Keeping one direction of a positive remainder for a quadratic-plus-quartic potential in five dimensions

(a) A particle in five dimensions has H = −∇² + V with V = 4r⁴ − 9r² (ħ²/2m = 1). E₀ is its lowest energy with angular momentum ℓ = 1. Compare V with a solvable potential, then improve that bound by the Cauchy–Schwarz inequality.
(b) As in (a), with ℓ = 2.
(c) As in (a), with ℓ = 3.

Bounds are rounded outwards (lower ones down, upper ones up). Percentages come from the rounded numbers as printed.

(a) Writing ψ = rYf(r), with Y a spherical harmonic, makes f a radial function in 7 dimensions, with ∇²f = f″ + 6f′/r and weight r⁶.

With the harmonic potential V₀ = 9r², H₀ has levels eₙ = 3(4n + 7). It has φ = e^(−3r²/2) at energy e₀ = 21 and a gap Δ = 12 above it. The remainder P = V − V₀ + 81/4 is nonnegative,
  V − V₀ + 81/4 = 4r⁴ − 18r² + 81/4 = 4(r² − 9/4)² ≥ 0
and dropping it gives E₀ ≥ 21 − 81/4 = 3/4.

Keep instead P ≥ |Pφ⟩⟨Pφ|/⟨P⟩ and H₀ ≥ e₀ + Δ(1 − |φ⟩⟨φ|). Their sum exceeds e₀ by at least the lower eigenvalue δ of a 2 × 2 matrix on the span of φ and Pφ, with trace Δ + ⟨P²⟩/⟨P⟩ and determinant Δ⟨P⟩. Averaging over the normalized φ², ⟨rⁿ⁺²⟩/⟨rⁿ⟩ = (n + 7)/6, so ⟨r²⟩ = 7/6, ⟨r⁴⟩ = 7/4, ⟨r⁶⟩ = 77/24 and ⟨r⁸⟩ = 1001/144. Then
  ⟨P⟩ = ⟨4r⁴ − 18r² + 81/4⟩ = 7 − 21 + 81/4 = 25/4
  ⟨P²⟩ = ⟨16r⁸ − 144r⁶ + 486r⁴ − 729r² + 6561/16⟩ = 1001/9 − 462 + 1701/2 − 1701/2 + 6561/16 = 8537/144
  trace = 12 + (8537/144)/(25/4) = 19337/900 and determinant = 75
so E₀ ≥ 3/4 + δ = 3/4 + 19337/1800 − √((19337/1800)² − 75) > 5.13. From above, φ itself gives E₀ ≤ 3/4 + 25/4 = 7.

Take f = φ = r e^(−3r²/2), so that f′/φ = 1/r − 3r. Averaging over the normalized φ², ⟨rⁿ⁺²⟩/⟨rⁿ⟩ = (n + 9)/6, so ⟨1/r²⟩ = 6/7, ⟨r²⟩ = 3/2 and ⟨r⁴⟩ = 11/4. Then
  kinetic = ⟨9r² − 6 + 1/r²⟩ = 27/2 − 6 + 6/7 = 117/14
  potential = ⟨4r⁴ − 9r²⟩ = 11 − 27/2 = −5/2
and E₀ ≤ 117/14 − 5/2 = 41/7 < 5.86.

So 5.13 ≤ E₀ ≤ 5.86, a gap of 6.8% of the height above the bottom of the well (10.8). Numerically (uncertified) E₀ ≈ 5.735. On the same scale the lower bounds 0.75 and 5.13 miss it by 46% and 5.6%, and the upper bounds 7.00 and 5.86 by 12% and 1.2%. The projection recovers 88% of what dropping P lost.

(b) Writing ψ = r²Yf(r), with Y a spherical harmonic, makes f a radial function in 9 dimensions, with ∇²f = f″ + 8f′/r and weight r⁸.

With the harmonic potential V₀ = 9r², H₀ has levels eₙ = 3(4n + 9). It has φ = e^(−3r²/2) at energy e₀ = 27 and a gap Δ = 12 above it. The remainder P = V − V₀ + 81/4 is nonnegative,
  V − V₀ + 81/4 = 4r⁴ − 18r² + 81/4 = 4(r² − 9/4)² ≥ 0
and dropping it gives E₀ ≥ 27 − 81/4 = 27/4.

Averaging over the normalized φ², ⟨rⁿ⁺²⟩/⟨rⁿ⟩ = (n + 9)/6, so ⟨r²⟩ = 3/2, ⟨r⁴⟩ = 11/4, ⟨r⁶⟩ = 143/24 and ⟨r⁸⟩ = 715/48. Then
  ⟨P⟩ = ⟨4r⁴ − 18r² + 81/4⟩ = 11 − 27 + 81/4 = 17/4
  ⟨P²⟩ = ⟨16r⁸ − 144r⁶ + 486r⁴ − 729r² + 6561/16⟩ = 715/3 − 858 + 2673/2 − 2187/2 + 6561/16 = 1603/48
  trace = 12 + (1603/48)/(17/4) = 4051/204 and determinant = 51
so E₀ ≥ 27/4 + δ = 27/4 + 4051/408 − √((4051/408)² − 51) > 9.78. From above, φ itself gives E₀ ≤ 27/4 + 17/4 = 11.

Take f = φ = r² e^(−2r²), so that f′/φ = 2/r − 4r. Averaging over the normalized φ², ⟨rⁿ⁺²⟩/⟨rⁿ⟩ = (n + 13)/8, so ⟨1/r²⟩ = 8/11, ⟨r²⟩ = 13/8 and ⟨r⁴⟩ = 195/64. Then
  kinetic = ⟨16r² − 16 + 4/r²⟩ = 26 − 16 + 32/11 = 142/11
  potential = ⟨4r⁴ − 9r²⟩ = 195/16 − 117/8 = −39/16
and E₀ ≤ 142/11 − 39/16 = 1843/176 < 10.48.

So 9.78 ≤ E₀ ≤ 10.48, a gap of 4.6% of the height above the bottom of the well (15.3). Numerically (uncertified) E₀ ≈ 10.280. On the same scale the lower bounds 6.75 and 9.78 miss it by 23% and 3.3%, and the upper bounds 11.00 and 10.48 by 4.7% and 1.3%. The projection recovers 86% of what dropping P lost.

(c) Writing ψ = r³Yf(r), with Y a spherical harmonic, makes f a radial function in 11 dimensions, with ∇²f = f″ + 10f′/r and weight r¹⁰.

With the harmonic potential V₀ = 9r², H₀ has levels eₙ = 3(4n + 11). It has φ = e^(−3r²/2) at energy e₀ = 33 and a gap Δ = 12 above it. The remainder P = V − V₀ + 81/4 is nonnegative,
  V − V₀ + 81/4 = 4r⁴ − 18r² + 81/4 = 4(r² − 9/4)² ≥ 0
and dropping it gives E₀ ≥ 33 − 81/4 = 51/4.

Averaging over the normalized φ², ⟨rⁿ⁺²⟩/⟨rⁿ⟩ = (n + 11)/6, so ⟨r²⟩ = 11/6, ⟨r⁴⟩ = 143/36, ⟨r⁶⟩ = 715/72 and ⟨r⁸⟩ = 12155/432. Then
  ⟨P⟩ = ⟨4r⁴ − 18r² + 81/4⟩ = 143/9 − 33 + 81/4 = 113/36
  ⟨P²⟩ = ⟨16r⁸ − 144r⁶ + 486r⁴ − 729r² + 6561/16⟩ = 12155/27 − 1430 + 3861/2 − 2673/2 + 6561/16 = 10475/432
  trace = 12 + (10475/432)/(113/36) = 26747/1356 and determinant = 113/3
so E₀ ≥ 51/4 + δ = 51/4 + 26747/2712 − √((26747/2712)² − 113/3) > 14.89. From above, φ itself gives E₀ ≤ 51/4 + 113/36 = 143/9 < 15.89.

Take f = φ = r² e^(−2r²), so that f′/φ = 2/r − 4r. Averaging over the normalized φ², ⟨rⁿ⁺²⟩/⟨rⁿ⟩ = (n + 15)/8, so ⟨1/r²⟩ = 8/13, ⟨r²⟩ = 15/8 and ⟨r⁴⟩ = 255/64. Then
  kinetic = ⟨16r² − 16 + 4/r²⟩ = 30 − 16 + 32/13 = 214/13
  potential = ⟨4r⁴ − 9r²⟩ = 255/16 − 135/8 = −15/16
and E₀ ≤ 214/13 − 15/16 = 3229/208 < 15.53.

So 14.89 ≤ E₀ ≤ 15.53, a gap of 3.1% of the height above the bottom of the well (20.5). Numerically (uncertified) E₀ ≈ 15.443. On the same scale the lower bounds 12.75 and 14.89 miss it by 13% and 2.7%, and the upper bounds 15.89 and 15.53 by 2.2% and 0.42%. The projection recovers 79% of what dropping P lost.